Density-matrix bounds for HMgCl as Cl–Mg–H bends, (4e, 4o)

The model geometry is linear, with these bond lengths in Å: Mg–Cl 2.21; Mg–H 1.69. From there the angle Cl–Mg–H is set to θ = 90°, 105°, 120°, 135°, 150°, 165° and 180°. At each point H is the Coulomb Hamiltonian of 4 electrons in the 4 natural orbitals of a ¹A′ CASSCF/cc-pVDZ solution, with 13 inner orbitals (11 a′, 2 a″) kept full. This finite model is defined by its integrals in double precision, and its lower bounds say nothing about the continuum.

Orbitals at 165° (Cs labels; outer means beyond the valence shells):
1 (a″): Cl 3pπ
2 (a′): Cl 3p
3 (a′), 4 (a″): outer Cl d

E(θ) is H's lowest singlet eigenvalue, in millihartree (mEh) from −659.759 hartree. The correlation energy will mean its depth below the restricted Hartree–Fock solution of H that is reached from Φ, the closed-shell determinant of these orbitals with most weight in that state. How do the lower bounds hold up along this path, and do MP2 or coupled cluster fall below them?

Energy bounds are rounded outwards (lower ones down, upper ones up), and MP2, CCSD and CCSD(T) energies towards E. The bounds' gaps, and the percentages that follow, come from the printed numbers.

⟨H⟩ is linear in the one- and two-electron density matrices (the moments), so its minimum under conditions that every state obeys is a lower bound, here certified in interval arithmetic. The minimizing moments are called the optimum. With annihilators a, occupations n = a†a and their total N, ⟨B†B⟩ ≥ 0 for any linear combination B of monomials aa (D), a†a† (Q) or a†a (G). For aaa (T1) or a†aa (T2), the three-electron terms cancel in ⟨B†B + BB†⟩ ≥ 0. The moments are spin-invariant, and obey the sum rules ⟨X(N − 4)⟩ = ⟨XS_z⟩ = 0 for X = 1 or a†a.

Full CI gives the trial state Ψ (¹A′), which is numerically exact, so the gaps below are the lower bounds' own slack.
θ | natural occupations | weight of Φ | correlation energy | E ≤
90° | 1.99 1.99 0.01 0.01 | 0.99 | 26.8 | 29.270
105° | 1.99 1.99 0.01 0.01 | 0.99 | 26.8 | 8.946
120° | 1.99 1.99 0.01 0.01 | 0.99 | 26.9 | −5.455
135° | 1.99 1.99 0.01 0.01 | 0.99 | 26.9 | −15.590
150° | 1.99 1.99 0.01 0.01 | 0.99 | 26.9 | −22.477
165° | 1.99 1.99 0.01 0.01 | 0.99 | 27.0 | −26.571
180° | 1.99 1.99 0.01 0.01 | 0.99 | 27.0 | −27.945

Lower bounds, with each gap as a share of the correlation energy:
θ | DQ | DQG | DQG+T1 | DQG+T1+T2
90° | −30.6 (223%) | 28.879 (1.5%) | 29.220 (0.19%) | 29.264 (0.022%)
105° | −51.1 (224%) | 8.559 (1.4%) | 8.895 (0.19%) | 8.939 (0.026%)
120° | −65.6 (224%) | −5.835 (1.4%) | −5.505 (0.19%) | −5.462 (0.026%)
135° | −75.8 (224%) | −15.966 (1.4%) | −15.639 (0.18%) | −15.596 (0.022%)
150° | −82.8 (224%) | −22.854 (1.4%) | −22.527 (0.19%) | −22.484 (0.026%)
165° | −87.0 (224%) | −26.949 (1.4%) | −26.621 (0.19%) | −26.578 (0.026%)
180° | −88.4 (224%) | −28.323 (1.4%) | −27.995 (0.19%) | −27.952 (0.026%)
mean seconds | 0.02 | 0.04 | 0.05 | 0.09

Next is the DQG optimum, uncertified. An eigenvalue is the least value of a condition's mean square over B with coefficients of norm 1 (– if above −10⁻⁵).
θ | DQG gap | largest difference from Ψ's occupations | T1 eigenvalue | T2 eigenvalue | gap closed by T1
90° | 0.391 | 0.0005 | −0.0010 | −0.0018 | 87%
105° | 0.387 | 0.0005 | −0.0010 | −0.0017 | 87%
120° | 0.380 | 0.0005 | −0.0010 | −0.0017 | 87%
135° | 0.376 | 0.0004 | −0.0010 | −0.0017 | 87%
150° | 0.377 | 0.0004 | −0.0010 | −0.0017 | 87%
165° | 0.378 | 0.0005 | −0.0010 | −0.0017 | 87%
180° | 0.378 | 0.0004 | −0.0010 | −0.0017 | 87%

At 90°, where the DQG gap is largest in mEh, Ψ has the leading weights |2200⟩ 0.987, |1111⟩ 0.0057, |2020⟩ 0.0025 (digits are occupations of that point's natural orbitals, in order). The DQG optimum violates T1, for example on orbitals 1 [Cl 3pπ], 2 [Cl 3p] and 3, 4 [outer Cl d]. Take B₁ = a₄↑a₃↑a₁↓ and B₂ = a₃↓a₃↑a₂↑ (braces are anticommutators).
rounded mean of | Ψ | DQG
{B₁†, B₁} = n₁↓n₃↑n₄↑ + (1−n₁↓)(1−n₃↑)(1−n₄↑) = 1 − n₁↓ − n₃↑ − n₄↑ + n₁↓n₃↑ + n₁↓n₄↑ + n₃↑n₄↑ | 0.0037 | 0.0038
{B₂†, B₂} = n₂↑n₃↑n₃↓ + (1−n₂↑)(1−n₃↑)(1−n₃↓) | 0.0032 | 0.0021
{B₁†, B₂} = [n₃↑ + (1−n₃↑)]a†₁↓a†₄↑a₃↓a₂↑ = a†₁↓a†₄↑a₃↓a₂↑ | 0.0034 | 0.0036
In the last column the cross term's size exceeds the Cauchy–Schwarz limit √(0.0038×0.0021) = 0.0028. For B = B₁ − B₂, ⟨B†B + BB†⟩ = 0.0038 + 0.0021 − 2×0.0036 = −0.0013, against 0.0001 in Ψ. Alone, this 2×2 block gives E ≥ 29.037, closing 40% of the gap.

At 165°, Ψ has the leading weights |2200⟩ 0.987, |1111⟩ 0.0057, |2020⟩ 0.0025. The DQG optimum violates T1, for example on orbitals 1 [Cl 3pπ], 2 [Cl 3p] and 3, 4 [outer Cl d]. Take B₁ = a₃↑a₂↓a₂↑ and B₂ = a₄↑a₂↑a₁↓.
rounded mean of | Ψ | DQG
{B₁†, B₁} = n₂↑n₂↓n₃↑ + (1−n₂↑)(1−n₂↓)(1−n₃↑) = 1 − n₂↑ − n₂↓ − n₃↑ + n₂↑n₂↓ + n₂↑n₃↑ + n₂↓n₃↑ | 0.0033 | 0.0025
{B₂†, B₂} = n₁↓n₂↑n₄↑ + (1−n₁↓)(1−n₂↑)(1−n₄↑) | 0.0013 | 0.0014
{B₁†, B₂} = −[n₂↑ + (1−n₂↑)]a†₂↓a†₃↑a₄↑a₁↓ = −a†₂↓a†₃↑a₄↑a₁↓ | 0.0021 | 0.0026
For B = B₁ − B₂, the last column gives ⟨B†B + BB†⟩ = 0.0025 + 0.0014 − 2×0.0026 = −0.0013, against 0.0004 in Ψ. Alone, this 2×2 block gives E ≥ −26.782, closing 44% of the gap.

MP2, CCSD (iterated from the CISD amplitudes) and CCSD(T) are floating-point values for the same H, on the restricted Hartree–Fock solution that Φ relaxes to.
θ | HOMO–LUMO gap (hartree) | MP2 | CCSD | CCSD(T)
90° | 1.19 | 34.3 | 29.293 | 29.292
105° | 1.19 | 13.9 | 8.968 | 8.967
120° | 1.19 | −0.5 | −5.433 | −5.434
135° | 1.19 | −10.6 | −15.567 | −15.568
150° | 1.19 | −17.5 | −22.454 | −22.455
165° | 1.19 | −21.6 | −26.548 | −26.549
180° | 1.19 | −22.9 | −27.922 | −27.923
All the values shown lie above the upper bounds, and so above E.

One point's lower bound and another's upper bound enclose E(90°) − E(180°), which the trial energies put at 57.215.
conditions | at least | at most | width over that
DQG | 28.879 − (−27.945) = 56.824 | 29.270 − (−28.323) = 57.593 | 1.3%
DQG+T1 | 29.220 − (−27.945) = 57.165 | 29.270 − (−27.995) = 57.265 | 0.17%
DQG+T1+T2 | 29.264 − (−27.945) = 57.209 | 29.270 − (−27.952) = 57.222 | 0.023%
DQG proves that 180° is the lowest of these points in this orbital space, whereas DQ cannot rule out 90°, 105°, 120°, 135°, 150° or 165°.